24 free fermions in a polyomino of 14 squares

· A · B C ·
· D E F G ·
H I J K L M
· N · · · ·

A to N are unit squares. Spinless fermions fill the lowest 24 levels λₙ of the continuum −∇² in their union, which has hard walls. Bound each level and the total energy. How evenly do they spread?

Bounds are rounded outwards (lower ones down, upper ones up). Gaps and percentages come from the printed bounds.

With area 14, the Li–Yau bound on the sum is 2π×24²/14 ≥ 258.5. Cutting the region into rectangles, and freeing each side that isn't entirely wall, lowers every level. A rectangle's levels are π² times the sum of (half-waves/length)² along x and y:

piece | size | hard on | levels/π²
AD | 1×2 | left, top | (1/2)² + (1/4)² = 5/16; (1/2)² + (3/4)² = 13/16; (1/2)² + (5/4)² = 29/16; too high: (3/2)² + (1/4)² = 37/16
BCFGKL | 2×3 | bottom, top | 0 + (1/3)² = 1/9; (1/2)² + (1/3)² = 13/36; 0 + (2/3)² = 4/9; (1/2)² + (2/3)² = 25/36; 0 + 1 = 1; 1 + (1/3)² = 10/9; (1/2)² + 1 = 5/4; 1 + (2/3)² = 13/9; 0 + (4/3)² = 16/9; 1 + 1 = 2; too high: (1/2)² + (4/3)² = 73/36
EJ | 1×2 | bottom, top | 0 + (1/2)² = 1/4; 0 + 1 = 1; 1 + (1/2)² = 5/4; 1 + 1 = 2; too high: 0 + (3/2)² = 9/4
H | 1×1 | left, bottom, top | (1/2)² + 1 = 5/4; too high: (3/2)² + 1 = 13/4
I | 1×1 | no side | 0 + 0 = 0; 0 + 1 = 1; 1 + 0 = 1; 1 + 1 = 2; too high: 0 + 2² = 4
M | 1×1 | right, bottom, top | (1/2)² + 1 = 5/4; too high: (3/2)² + 1 = 13/4
N | 1×1 | left, right, bottom | 1 + (1/2)² = 5/4; too high: 1 + (3/2)² = 13/4

Hard partitions raise every level:

piece | size | levels/π²
A, H, M, N | 1×1 | 1 + 1 = 2; too high: 1 + 2² = 5
BCFGKL | 2×3 | (1/2)² + (1/3)² = 13/36; (1/2)² + (2/3)² = 25/36; 1 + (1/3)² = 10/9; (1/2)² + 1 = 5/4; 1 + (2/3)² = 13/9; 1 + 1 = 2; (1/2)² + (4/3)² = 73/36; (3/2)² + (1/3)² = 85/36; (3/2)² + (2/3)² = 97/36; 1 + (4/3)² = 25/9; (1/2)² + (5/3)² = 109/36; (3/2)² + 1 = 13/4; too high: 1 + (5/3)² = 34/9
DEIJ | 2×2 | (1/2)² + (1/2)² = 1/2; (1/2)² + 1 = 5/4; 1 + (1/2)² = 5/4; 1 + 1 = 2; (1/2)² + (3/2)² = 5/2; (3/2)² + (1/2)² = 5/2; 1 + (3/2)² = 13/4; (3/2)² + 1 = 13/4; too high: (1/2)² + 2² = 17/4

Crouzeix–Raviart levels μₙ on triangles of diameter at most h give 1/λₙ ≤ 1/μₙ + (0.1893h)² (Liu). This proves λ₂₇ ≥ 32.3, which lets the Lehmann–Goerisch method turn 26 piecewise polynomial Ritz functions into lower bounds. Level by level, there are four lower bounds and two upper ones:

n | ≥ cut | ≥ enclosing 6×4 box | ≥ Liu | ≥ Lehmann | ≤ Ritz | ≤ partitioned
1 | 0 | 0.89 | 2.45 | 2.46780 | 2.46781 | 3.57
2 | 1.09 | 1.71 | 3.84 | 3.87176 | 3.87178 | 4.94
3 | 2.46 | 2.74 | 6.04 | 6.06795 | 6.06797 | 6.86
4 | 3.08 | 3.08 | 6.84 | 6.89136 | 6.89139 | 10.97
5 | 3.56 | 3.56 | 8.63 | 8.72197 | 8.72201 | 12.34
6 | 4.38 | 4.93 | 9.91 | 9.98999 | 9.99002 | 12.34
7 | 6.85 | 5.00 | 11.19 | 11.27291 | 11.27294 | 12.34
8 | 8.01 | 5.82 | 11.65 | 11.72465 | 11.72467 | 14.26
9 | 9.86 | 6.64 | 13.13 | 13.22840 | 13.22842 | 19.74
10 | 9.86 | 6.85 | 13.83 | 13.93762 | 13.93766 | 19.74
11 | 9.86 | 7.47 | 14.40 | 14.52214 | 14.52218 | 19.74
12 | 9.86 | 8.01 | 15.41 | 15.51354 | 15.51356 | 19.74
13 | 10.96 | 9.32 | 16.95 | 17.06250 | 17.06252 | 19.74
14 | 12.33 | 9.93 | 17.96 | 18.11446 | 18.11449 | 19.74
15 | 12.33 | 10.14 | 19.38 | 19.56982 | 19.56986 | 20.02
16 | 12.33 | 10.48 | 19.60 | 19.73920 | 19.73921 | 23.31
17 | 12.33 | 10.96 | 21.72 | 21.98810 | 21.98821 | 24.68
18 | 12.33 | 12.33 | 22.10 | 22.33222 | 22.33232 | 24.68
19 | 14.25 | 12.33 | 23.08 | 23.33559 | 23.33574 | 26.60
20 | 17.54 | 12.40 | 23.93 | 24.19085 | 24.19105 | 27.42
21 | 17.88 | 14.05 | 25.72 | 26.03255 | 26.03283 | 29.89
22 | 19.73 | 14.25 | 27.11 | 27.41373 | 27.41432 | 32.08
23 | 19.73 | 15.42 | 28.39 | 28.75241 | 28.75329 | 32.08
24 | 19.73 | 15.69 | 29.05 | 29.45388 | 29.45489 | 32.08

Below, bracketing sums the cut and partitioned columns, and the finer Liu row and the last row sum theirs. The other rows are separate runs. Rows with a polynomial degree use Lehmann–Goerisch and Ritz, on meshes that are plain or graded towards the re-entrant corners. Liu's totals are compared with the last upper bound.

method | size | total ≥ | total ≤ | gap/upper | time
bracketing | 7 and 6 pieces | 250 | 469 | 47% | –
Liu, h = 0.35 | 628 edges | 347.6 | – | 12% | 90 ms
Liu, h = 0.088 | 10576 edges | 392.3 | – | 0.98% | 1.7 s
degree 2 | 181 functions | no bound, as Ritz value 26 is 33.08 | 414.0 | – | 10 ms
degree 3 | 439 functions | 389.4 | 397.5 | 2.0% | 50 ms
degree 3, graded | 1051 functions | 393.5 | 396.8 | 0.83% | 0.1 s
degree 5, graded | 4771 functions | 396.1954 | 396.1992 | 0.00096% | 0.5 s

A uniform gas would have 1.71 particles per unit area. The trial determinant has these densities, uncertified:

   · 1.14    · 1.59 1.56    ·
   · 1.82 2.00 2.32 1.96    ·
1.19 2.19 2.01 1.95 1.92 1.18
   · 1.17    ·    ·    ·    ·